Do 5pσ and 5fσ cross in NH⁷⁺?

An electron in ℝ³ has H = −½Δ − 7/r_A − 1/r_B in atomic units, with A and B fixed R apart. In ξ = (r_A+r_B)/R and η = (r_B−r_A)/R, the level 5pσ has axial angular momentum m = 0, 3 nodes in ξ and one node in η, and 5fσ has m = 0, one node in ξ and 3 nodes in η (the names are those of the united atom). Are their energies E(R) ever equal?

Bounds are rounded outwards (lower ones down, upper ones up). The column "apart by at least" and the percentage come from the printed bounds.

5pσ starts from charge 8's 5p as −32/25 − 0.4779R². 4sσ and 5pσ never cross, so at large R they end at −49/32 (n = 4 on A) and −49/50 (n = 5 on A), 5pσ with parabolic numbers n₁ = 3, n₂ = 1. There it is about −49/50 − 1/R + 15/(7R²).
5fσ starts from charge 8's 5f as −32/25 − 0.02276R². 2sσ, 3pσ, 4dσ and 5fσ never cross, so at large R they end at −49/8 (n = 2 on A), −49/18 (n = 3 on A), −49/32 (n = 4 on A) and −49/50 (n = 5 on A), 5fσ with parabolic numbers n₁ = 1, n₂ = 3. There it is about −49/50 − 1/R − 15/(7R²).
These series put 5pσ lower at small R and 5fσ lower at large R.

With E = −2p²/R², 2r_Ar_B(H−E) is the sum of X = −∂(ξ²−1)∂ + p²(ξ²−1) − 8Rξ on ξ > 1 and Y = −∂(1−η²)∂ + p²(1−η²) − 6Rη on |η| < 1. 5pσ pairs X's fourth eigenvalue α with Y's second β, and 5fσ the second with the fourth. As α + β grows with p and vanishes at the level, a level is above a trial energy exactly when its α + β > 0 there. On Laguerre and Legendre series, X and Y are diagonal plus a sum of squares. Dropping the squares beyond a cut gives exact floors under α and β, and zeroing the coefficients beyond it gives ceilings.
At R = 0.5 and p = 0.402, 5pσ has α ≤ −2.61 and β ≤ 2.58, so α + β ≤ −0.03; 5fσ has α ≥ −12.09 and β ≥ 12.17, so α + β ≥ 0.08. So 5pσ < −2(0.402/0.5)² < 5fσ.
At R = 0.8 and p = 0.64, 5pσ has α ≥ −2.84 and β ≥ 2.91, so α + β ≥ 0.07; 5fσ has α ≤ −12.66 and β ≤ 12.46, so α + β ≤ −0.2. So 5fσ < −2(0.64/0.8)² < 5pσ.
Hence they cross between 0.5 and 0.8. At 0.8, cuts at N Laguerre and L Legendre terms give:
N | L | 5fσ | 5pσ | apart by at least | time
5 | 5 | [−1.33, −1.29] | [−1.82, −1.27] | overlap | 10 ms
6 | 5 | [−1.33, −1.29] | [−1.63, −1.27] | overlap | 10 ms
7 | 5 | [−1.33, −1.29] | [−1.47, −1.27] | overlap | 10 ms
8 | 5 | [−1.325, −1.293] | [−1.349, −1.271] | overlap | 10 ms
10 | 5 | [−1.325, −1.293] | [−1.273, −1.271] | 0.02 | 10 ms
10 | 7 | [−1.2964, −1.2963] | [−1.2720, −1.2719] | 0.0243 | 10 ms

Bisecting [0.5, 0.8], with cuts that enclose each level to 1/30 of their difference before rounding:
R | 5pσ | 5fσ | lower | N, L (each the larger of the two levels')
0.6 | [−1.2913, −1.2912] | [−1.2888, −1.2887] | 5pσ | 11, 7
0.7 | [−1.282, −1.281] | [−1.293, −1.292] | 5fσ | 10, 7
0.65 | [−1.2866, −1.2865] | [−1.2904, −1.2903] | 5fσ | 11, 7
0.62 | [−1.289422, −1.289419] | [−1.289348, −1.289347] | 5pσ | 11, 8
0.64 | [−1.2876, −1.2875] | [−1.2901, −1.2900] | 5fσ | 11, 7
0.63 | [−1.2885, −1.2884] | [−1.2897, −1.2896] | 5fσ | 11, 7
0.625 | [−1.28896, −1.28895] | [−1.28952, −1.28951] | 5fσ | 11, 7
0.622 | [−1.28924, −1.28923] | [−1.28942, −1.28941] | 5fσ | 11, 7
A crossing lies in [0.62, 0.622], a range of 0.32%. The product RE falls as R grows, by the virial theorem, so the energy there is between 0.622×(−1.2893)/0.62 ≥ −1.2935 and 0.62×(−1.2894)/0.622 ≤ −1.2852, using long cuts for 5pσ's floor at 0.622 and its ceiling at 0.62.

There, uncertified, 5pσ has kinetic energy 1.232, ⟨ξ⟩ = 4.16 and ⟨η⟩ = −0.12 in its eigenfunctions of X and Y, and 5fσ has 1.309, 6.92 and −0.08, so the slopes differ by 0.077/0.620 ≈ 0.12. Both have m = 0, yet the non-crossing rule fails, because α is a further conserved quantity: about −2.73 for 5pσ and −12.3 for 5fσ.

Since RE falls, on a stretch [x, y] the difference 5pσ − 5fσ is at least (y × 5pσ's floor at y − x × 5fσ's ceiling at x)/y:
on [1.4, 1.5], (1.4×1.34 − 1.5×1.22)/1.5 ≥ 0.0306;
on [1.311, 1.4], (1.311×1.33 − 1.4×1.23)/1.4 ≥ 0.0154;
on [1.237, 1.311], (1.237×1.32 − 1.311×1.23)/1.311 ≥ 0.0154;
on [1.175, 1.237], (1.175×1.32 − 1.237×1.235)/1.237 ≥ 0.0188;
on [1.122, 1.175], (1.122×1.316 − 1.175×1.24)/1.175 ≥ 0.0166;
on [1.076, 1.122], (1.076×1.312 − 1.122×1.244)/1.122 ≥ 0.0142;
on [1.036, 1.076], (1.036×1.309 − 1.076×1.248)/1.076 ≥ 0.0123;
on [0.8, 0.801], (0.8×1.296 − 0.801×1.272)/0.801 ≥ 0.0223.
With 11 more such stretches, not shown, that excludes a crossing from 0.8 to 1.5.